Li₄Be¹⁵⁺ as a square pyramid: a lower bound from the local energy, built term by term

An electron moves around these fixed nuclei, with positions (x, y, z) in bohr:
  1: charge 4 at (0, 0, 0.141)
  2: charge 3 at (0.226, 0, −0.083)
  3: charge 3 at (0, 0.226, −0.083)
  4: charge 3 at (−0.226, 0, −0.083)
  5: charge 3 at (0, −0.226, −0.083)
E is the ground-state energy. In atomic units, without the constant repulsion between the nuclei, H = −∇²/2 + V, where V is the sum over the nuclei of −(charge)/(distance from the nucleus). Write Δ for ∇².
A variational calculation with many Gaussians gives E ≈ −47.22 (computed). The task is to prove a lower bound without a basis set.

Terms that are alike share a coefficient, and are written as sums:
  Σ_A is over nucleus 1
  Σ_B is over nuclei 2, 3, 4 and 5
  Σ_K is over the pairs (1, 2), (1, 3), (1, 4) and (1, 5), 0.32 apart
  Σ_L is over the pairs (2, 3), (2, 5), (3, 4) and (4, 5), 0.32 apart
  Σ_M is over the pairs (2, 4) and (3, 5), 0.45 apart
  Σ_T is over the triples (1, 2, 3), (1, 2, 5), (1, 3, 4) and (1, 4, 5)
Inside a sum, a, b and d are the electron's distances from the first, second and third nucleus. So |∇a| = 1 and Δa = 2/a, and c = ∇a·∇b is the cosine of the angle between the directions to the two nuclei. Also r² = x² + y² + z².

The local energy of φ = exp(−S) is
  W = Hφ/φ = V + ΔS/2 − |∇S|²/2.
For any state ψ, integration by parts gives ⟨ψ|H − W|ψ⟩ = ∫|∇ψ − ψ∇φ/φ|²/2 ≥ 0, so E ≥ inf W (Barta's inequality). Here S must be finite inside the region. It may have cusps, but no kink across a surface, which would add a delta function to W. W is concave in the coefficients of S, so optimizing them is a convex problem with one constraint for each configuration, and only a few constraints are active. Adding a multiple of f to S changes W at the rate Δf/2 − ∇S·∇f. It can raise the best bound by at most its coefficient times the sum of these rates, weighted by the active constraints' Lagrange multipliers. Limits are for ε → 0⁺. Where W diverges, the constraint is that its leading coefficient is not negative, and the rates are those of that coefficient. The rates use the printed coefficients. Multipliers and optimized values are only computed. The multipliers add up to 1, apart from those where W diverges, and negligible ones are left out. “Proved” means that W ≥ the bound was verified for all configurations by interval arithmetic on boxes, with 1/r as a coordinate far away, and with each pole bounded through its coefficient. Proved bounds are rounded down, and the gaps and their percentages come from the bounds and E as printed.

Start with S = α Σ_A(a) + β Σ_B(a), a product of orbitals on all the nuclei. W's poles at the nuclei must not be negative, so α ≥ 4 and β ≥ 3. But far away all the ∇a are parallel, so |∇S|² tends to at least 256, and the best bound is only −128. S needs each cusp only near its own nucleus.

Each new term comes from a scan of simple ones, with additive constants sized from the variational calculation. Every candidate in turn is added, with all the coefficients roughly optimized, and one is picked by how close its bound comes to the computed E, with a penalty for a long formula. The other candidates shown are sampled afterwards, favouring those that gain, but leaving out any that beat it or nearly tie. Pairs of the candidates shown are tried too, though some may be skipped. A pair is kept only if it looks clearly better than those tried that include the term picked and have no tiny coefficient. The search also tries dropping a term that it added earlier, or changing any additive constant in it. These tries are reported only when they are adopted.

Round 1. About 190 candidates are tried for a term γf, including these:
  f = Σ_K(1/(0.05 + ab)), Δf = Σ_K(−2a/(b(0.05 + ab)²) − 2b/(a(0.05 + ab)²) − 2c/(0.05 + ab)² + 2a²/(0.05 + ab)³ + 2b²/(0.05 + ab)³ + 4abc/(0.05 + ab)³).
  f = ln(0.03 Σ_A(exp(−4a)) + Σ_B(exp(−4a))).
  f = ln(2 Σ_A(exp(−4a)) + Σ_B(exp(−4a))).
  f = Σ_K(1/(0.2 + ab)), Δf = Σ_K(−2a/(b(0.2 + ab)²) − 2b/(a(0.2 + ab)²) − 2c/(0.2 + ab)² + 2a²/(0.2 + ab)³ + 2b²/(0.2 + ab)³ + 4abc/(0.2 + ab)³).
With all the coefficients optimized again:
  f | best γ | bound
  Σ_K(1/(0.05 + ab)) | −0.030 | −62.7
  ln(0.03 Σ_A(exp(−4a)) + Σ_B(exp(−4a))) | −1.4 | −55.9
  ln(2 Σ_A(exp(−4a)) + Σ_B(exp(−4a))) | −1.6 | −48.3
  Σ_K(1/(0.2 + ab)) | −0.33 | −58.2
Keep ln(2 Σ_A(exp(−4a)) + Σ_B(exp(−4a))), so that S = α Σ_A(a) + β Σ_B(a) + γ ln(2 Σ_A(exp(−4a)) + Σ_B(exp(−4a))).
With γ = −1.55, β = 0.43 and α = 0.3, E ≥ −48.37 is proved, which leaves a gap of 1.2 to the computed E.
At the optimum, the active constraints are:
  (1) (0.138, 0.138, 0.058), 0.21 from nucleus 1: multiplier 0.72
  (2) (0.3, 0, −0.06), 0.077 from nucleus 2: multiplier 0.24
  (3) (0, 0, −0.07), 0.21 from nucleus 1: multiplier 0.04

Round 2. About 160 candidates are tried for a term δf, including these:
  f = Σ_A(a²/(0.5 + a)), Δf = Σ_A(6/(0.5 + a) − 6a/(0.5 + a)² + 2a²/(0.5 + a)³).
  f = Σ_M(1/(a + b)), Δf = Σ_M(−2/(a(a + b)²) − 2/(b(a + b)²) + 4(1 + c)/(a + b)³).
  f = Σ_K(1/(a² + b²)), Δf = Σ_K(−12/(a² + b²)² + 8a²/(a² + b²)³ + 8b²/(a² + b²)³ + 16abc/(a² + b²)³).
  f = Σ_M(ab/(0.5 + a + b)), Δf = Σ_M(2a/(b(0.5 + a + b)) + 2b/(a(0.5 + a + b)) + 2c/(0.5 + a + b) − 2a(2 + c)/(0.5 + a + b)² − 2b(2 + c)/(0.5 + a + b)² + 4ab(1 + c)/(0.5 + a + b)³).
  f = Σ_M((a − b)²), Δf = Σ_M(12 − 4a/b − 4b/a − 4c).
  f = √(0.2 + r²), Δf = 3/√(0.2 + r²) − r²/((0.2 + r²)√(0.2 + r²)).
  f = Σ_A(1/(0.02 + a²)), Δf = Σ_A(8a²/(0.02 + a²)³ − 6/(0.02 + a²)²).
With all the coefficients optimized again:
  f | rates at (1), (2), (3) | weighted sum | best δ | bound
  Σ_A(a²/(0.5 + a)) | 1.2, −1.8, 2.0 | 0.51 | 0.68 | −48.10
  Σ_M(1/(a + b)) | 16, 33, −88 | 16 | 0.0025 | −48.31
  Σ_K(1/(a² + b²)) | 250, 570, −610 | 290 | 0.00036 | −48.26
  Σ_M(ab/(0.5 + a + b)) | 0.35, 0.95, 1.2 | 0.53 | 0.039 | −48.32
  Σ_M((a − b)²) | −0.31, −8.7, 8.0 | −2.0 | −0.013 | −48.31
  √(0.2 + r²) | 0.73, −1.5, 3.0 | 0.29 | 2.2 | −47.94
  Σ_A(1/(0.02 + a²)) | 330, 210, 160 | 290 | 0.00057 | −48.22
Keep √(0.2 + r²), so that S = α Σ_A(a) + β Σ_B(a) + γ ln(2 Σ_A(exp(−4a)) + Σ_B(exp(−4a))) + δ√(0.2 + r²).
With δ = 2, γ = −1.7, β = 0.155 and α = −0.32, E ≥ −47.99 is proved, which leaves a gap of 0.77.
At the optimum, the active constraints are:
  (1) (0.34, 0, −0.06), 0.12 from nucleus 2: multiplier 0.57
  (2) (0, 0, −0.02), 0.16 from nucleus 1: multiplier 0.41
  (3) (0, 0, 0.18), 0.039 from nucleus 1: multiplier 0.02

Round 3. About 150 candidates are tried for a term ηf, including these:
  f = Σ_M(ab/(a + b)), Δf = Σ_M(2a/(b(a + b)) + 2b/(a(a + b)) + 2c/(a + b) − 2a(2 + c)/(a + b)² − 2b(2 + c)/(a + b)² + 4ab(1 + c)/(a + b)³).
  f = Σ_T(ln(a² + b² + d²)).
  f = Σ_K(a/(0.5 + b)), Δf = Σ_K(2/(a(0.5 + b)) − 2a/(b(0.5 + b)²) − 2c/(0.5 + b)² + 2a/(0.5 + b)³).
  f = Σ_A(ln(0.2 + a²)), Δf = Σ_A(6/(0.2 + a²) − 4a²/(0.2 + a²)²).
With all the coefficients optimized again:
  f | rates at (1), (2), (3) | weighted sum | best η | bound
  Σ_M(ab/(a + b)) | −2.4, 0.64, −3.7 | −1.2 | −0.18 | −47.80
  Σ_T(ln(a² + b² + d²)) | −92, 220, −41 | 37 | 0.011 | −47.64
  Σ_K(a/(0.5 + b)) | −17, 25, 84 | 2.2 | 0.16 | −47.68
  Σ_A(ln(0.2 + a²)) | −9.02, 10.5, 12.1 | −0.59 | −0.11 | −47.88
Keep Σ_T(ln(a² + b² + d²)), so that S = α Σ_A(a) + β Σ_B(a) + γ ln(2 Σ_A(exp(−4a)) + Σ_B(exp(−4a))) + δ√(0.2 + r²) + η Σ_T(ln(a² + b² + d²)).
With η = 0.01, δ = 2.8, γ = −1.825, β = −0.067 and α = −0.678, E ≥ −47.65 is proved, which leaves a gap of 0.43.
At the optimum, the active constraints are:
  (1) (0.37, 0, −0.05), 0.15 from nucleus 2: multiplier 0.35
  (2) (0, 0, −0.12), 0.23 from nuclei 2, 3, 4 and 5: multiplier 0.33
  (3) (0.148, 0.148, 0.026), 0.20 from nuclei 2 and 3: multiplier 0.32
  (4) (ε, 0, 0.141), on nucleus 1: εW → α − 2.56γ − 4 (to three digits), multiplier 1.3

Round 4. About 150 candidates are tried for a term ζf, including these:
  f = Σ_K(ln(0.05 + (a − b)²)), Δf = Σ_K(4(a − b)/(a(0.05 + (a − b)²)) − 4(a − b)/(b(0.05 + (a − b)²)) + 4(1 − c)/(0.05 + (a − b)²) + 8(a − b)²(c − 1)/(0.05 + (a − b)²)²).
  f = Σ_K(1/(a + b)), Δf = Σ_K(−2/(a(a + b)²) − 2/(b(a + b)²) + 4(1 + c)/(a + b)³).
  f = Σ_M((a − b)²/(a + b)²), Δf = Σ_M(4(a − b)/(a(a + b)²) − 4(a − b)/(b(a + b)²) + 4(1 − c)/(a + b)² − 4(a − b)²/(a(a + b)³) − 4(a − b)²/(b(a + b)³) + 12(1 + c)(a − b)²/(a + b)⁴).
  f = ln(0.05 + r²), Δf = 6/(0.05 + r²) − 4r²/(0.05 + r²)².
  f = Σ_L(ln(a + b)), Δf = Σ_L(2/(a(a + b)) + 2/(b(a + b)) − 2(1 + c)/(a + b)²).
  f = Σ_M((a − b)⁴), Δf = Σ_M(8(a − b)³/a − 8(a − b)³/b + 24(1 − c)(a − b)²).
With all the coefficients optimized again:
  f | rates at (1), (2), (3), (4) | weighted sum | best ζ | bound
  Σ_K(ln(0.05 + (a − b)²)) | −1.0, 110, 48, −17 | 29 | 0.0026 | −47.58
  Σ_K(1/(a + b)) | 86.5, 4.50, 41.8, −39.5 | −6.2 | −0.00085 | −47.63
  Σ_M((a − b)²/(a + b)²) | 7.5, 37, 0.96, 0 | 15 | 0.0042 | −47.59
  ln(0.05 + r²) | −23, 28, −1.1, 0 | 0.84 | no gain (meaning under about 1% of what is left to gain)
  Σ_L(ln(a + b)) | −52, 48, −3.3, 0 | −3.4 | −0.025 | −47.56
  Σ_M((a − b)⁴) | −1.9, 0, 0.62, 0 | −0.47 | −0.088 | −47.61
Keep Σ_L(ln(a + b)), so that S = α Σ_A(a) + β Σ_B(a) + γ ln(2 Σ_A(exp(−4a)) + Σ_B(exp(−4a))) + δ√(0.2 + r²) + η Σ_T(ln(a² + b² + d²)) + ζ Σ_L(ln(a + b)).
With ζ = −0.026, η = 0.015, δ = 2.5, γ = −1.82, β = 0.036 and α = −0.663, E ≥ −47.57 is proved, which leaves a gap of 0.35.
At the optimum, the active constraints are:
  (1) (0.145, 0.145, −0.004), 0.18 from nuclei 2 and 3: multiplier 0.375
  (2) (0, 0.37, −0.01), 0.16 from nucleus 3: multiplier 0.32
  (3) (0.116, 0.116, −0.048), 0.16 from nuclei 2 and 3: multiplier 0.3
  (4) (0, 0, 0.152), 0.011 from nucleus 1: multiplier 0.005
  (5) (ε, 0, 0.141), on nucleus 1: εW → α − 2.56γ − 4 (to three digits), multiplier 0.53

Round 5. About 130 candidates are tried for a term κf, including these:
  f = ln(5 Σ_A(exp(−8a)) + Σ_B(exp(−8a))).
  f = Σ_M((a − b)⁴).
  f = Σ_A(√(0.02 + a²)), Δf = Σ_A(3/√(0.02 + a²) − a²/((0.02 + a²)√(0.02 + a²))).
  f = Σ_K(1/(a + b)).
  f = z²/(0.2 + r²), Δf = 2/(0.2 + r²) − 14z²/(0.2 + r²)² + 8r²z²/(0.2 + r²)³.
  f = Σ_A(1/(0.05 + a²)), Δf = Σ_A(8a²/(0.05 + a²)³ − 6/(0.05 + a²)²).
With all the coefficients optimized again:
  f | rates at (1), (2), (3), (4), (5) | weighted sum | best κ | bound
  ln(5 Σ_A(exp(−8a)) + Σ_B(exp(−8a))) | 6.8, 27, −0.44, −630, −7.5 | 3.9 | 0.066 | −47.42
  Σ_M((a − b)⁴) | 0.703, −1.54, 0.905, 0, 0 | 0.042 | no gain
  Σ_A(√(0.02 + a²)) | 0.72, −3.8, 1.3, 10, 0 | −0.51 | −0.056 | −47.53
  Σ_K(1/(a + b)) | 30.4, 85.3, −13.3, −2540, −39.5 | 1.1 | no gain
  z²/(0.2 + r²) | 4.1, 3.0, 3.8, −6.9, 0 | 3.6 | 0.016 | −47.52
  Σ_A(1/(0.05 + a²)) | 83, 120, 56, −1100, 0 | 81 | 0.00090 | −47.51
Keep ln(5 Σ_A(exp(−8a)) + Σ_B(exp(−8a))), so that S = α Σ_A(a) + β Σ_B(a) + γ ln(2 Σ_A(exp(−4a)) + Σ_B(exp(−4a))) + δ√(0.2 + r²) + η Σ_T(ln(a² + b² + d²)) + ζ Σ_L(ln(a + b)) + κ ln(5 Σ_A(exp(−8a)) + Σ_B(exp(−8a))).
With κ = 0.066, ζ = −0.034, η = 0.02, δ = 2.52, γ = −2.054, β = −0.0525 and α = −0.763, E ≥ −47.43 is proved, which leaves a gap of 0.21.
At the optimum, the active constraints are:
  (1) (0.05, 0.05, −0.13), 0.19 from nuclei 2 and 3: multiplier 0.45
  (2) (0.41, 0, −0.09), 0.18 from nucleus 2: multiplier 0.3
  (3) (0.11, 0.11, 0.13), 0.16 from nucleus 1: multiplier 0.2
  (4) (0, 0, 0.17), 0.029 from nucleus 1: multiplier 0.05
  (5) (0.226 + ε, 0, −0.083), on nucleus 2: εW → β − 1.75γ + 6.26ζ − 5.08κ − 3 (to three digits), multiplier 0.33

Round 6. About 120 candidates are tried for a term νf, including these:
  f = Σ_M(ln(a + b)), Δf = Σ_M(2/(a(a + b)) + 2/(b(a + b)) − 2(1 + c)/(a + b)²).
  f = Σ_L((a − b)⁴), Δf = Σ_L(8(a − b)³/a − 8(a − b)³/b + 24(1 − c)(a − b)²).
  f = ln(0.03 Σ_A(exp(−8a)) + Σ_B(exp(−8a))).
  f = z²/(0.02 + r²), Δf = 2/(0.02 + r²) − 14z²/(0.02 + r²)² + 8r²z²/(0.02 + r²)³.
  f = Σ_K(b/(0.2 + a)), Δf = Σ_K(2/(b(0.2 + a)) − 2b/(a(0.2 + a)²) − 2c/(0.2 + a)² + 2b/(0.2 + a)³).
  f = Σ_T(abd/(a + b + d)³).
  f = Σ_B(1/(0.2 + a²)), Δf = Σ_B(8a²/(0.2 + a²)³ − 6/(0.2 + a²)²).
With all the coefficients optimized again:
  f | rates at (1), (2), (3), (4), (5) | weighted sum | best ν | bound
  Σ_M(ln(a + b)) | 28, −26, −9.6, −18, 2.2 | 2.7 | 0.015 | −47.403
  Σ_L((a − b)⁴) | 0.17, −0.15, 0.083, 0, −0.26 | −0.038 | no gain
  ln(0.03 Σ_A(exp(−8a)) + Σ_B(exp(−8a))) | −2.0, 26, 12, 12, −6.8 | 7.7 | 0.0049 | −47.406
  z²/(0.02 + r²) | −34, 4.7, −6.0, −55, 0 | −18 | −0.0036 | −47.403
  Σ_K(b/(0.2 + a)) | 34, −8.4, −8.4, −700, 1.9 | −23 | −0.0032 | −47.379
  Σ_T(abd/(a + b + d)³) | −1.5, −0.63, −1.2, 25, 0.78 | 0.40 | no gain
  Σ_B(1/(0.2 + a²)) | −108, 101, 28.6, 80.3, 0 | −8.6 | −0.0075 | −47.373
Keep Σ_B(1/(0.2 + a²)), so that S = α Σ_A(a) + β Σ_B(a) + γ ln(2 Σ_A(exp(−4a)) + Σ_B(exp(−4a))) + δ√(0.2 + r²) + η Σ_T(ln(a² + b² + d²)) + ζ Σ_L(ln(a + b)) + κ ln(5 Σ_A(exp(−8a)) + Σ_B(exp(−8a))) + ν Σ_B(1/(0.2 + a²)).
With ν = −0.0076, κ = 0.04, ζ = −0.021, η = 0.015, δ = 2.76, γ = −1.973, β = −0.1237 and α = −0.754, E ≥ −47.376 is proved, which leaves a gap of 0.16.

So far, S = −0.754 Σ_A(a) − 0.1237 Σ_B(a) − 1.973 ln(2 Σ_A(exp(−4a)) + Σ_B(exp(−4a))) + 2.76√(0.2 + r²) + 0.015 Σ_T(ln(a² + b² + d²)) − 0.021 Σ_L(ln(a + b)) + 0.04 ln(5 Σ_A(exp(−8a)) + Σ_B(exp(−8a))) − 0.0076 Σ_B(1/(0.2 + a²))
gives E ≥ −47.376. The gap is 0.33% of the binding energy, −E.

The search went further. Those steps are left out, as each gained little or was not proved, but they did lead to a better bound. The best one proved is E ≥ −47.362, which leaves a gap of 0.14, and comes from
  S = −0.712 Σ_A(a) − 0.098 Σ_B(a) − 1.966 ln(2 Σ_A(exp(−4a)) + Σ_B(exp(−4a))) + 2.64√(0.2 + r²) + 0.014 Σ_T(ln(a² + b² + d²)) − 0.022 Σ_L(ln(a + b)) + 0.04 ln(5 Σ_A(exp(−8a)) + Σ_B(exp(−8a))) − 0.0073 Σ_B(1/(0.2 + a²)) + 0.001 Σ_K(ln(0.05 + (a − b)²)).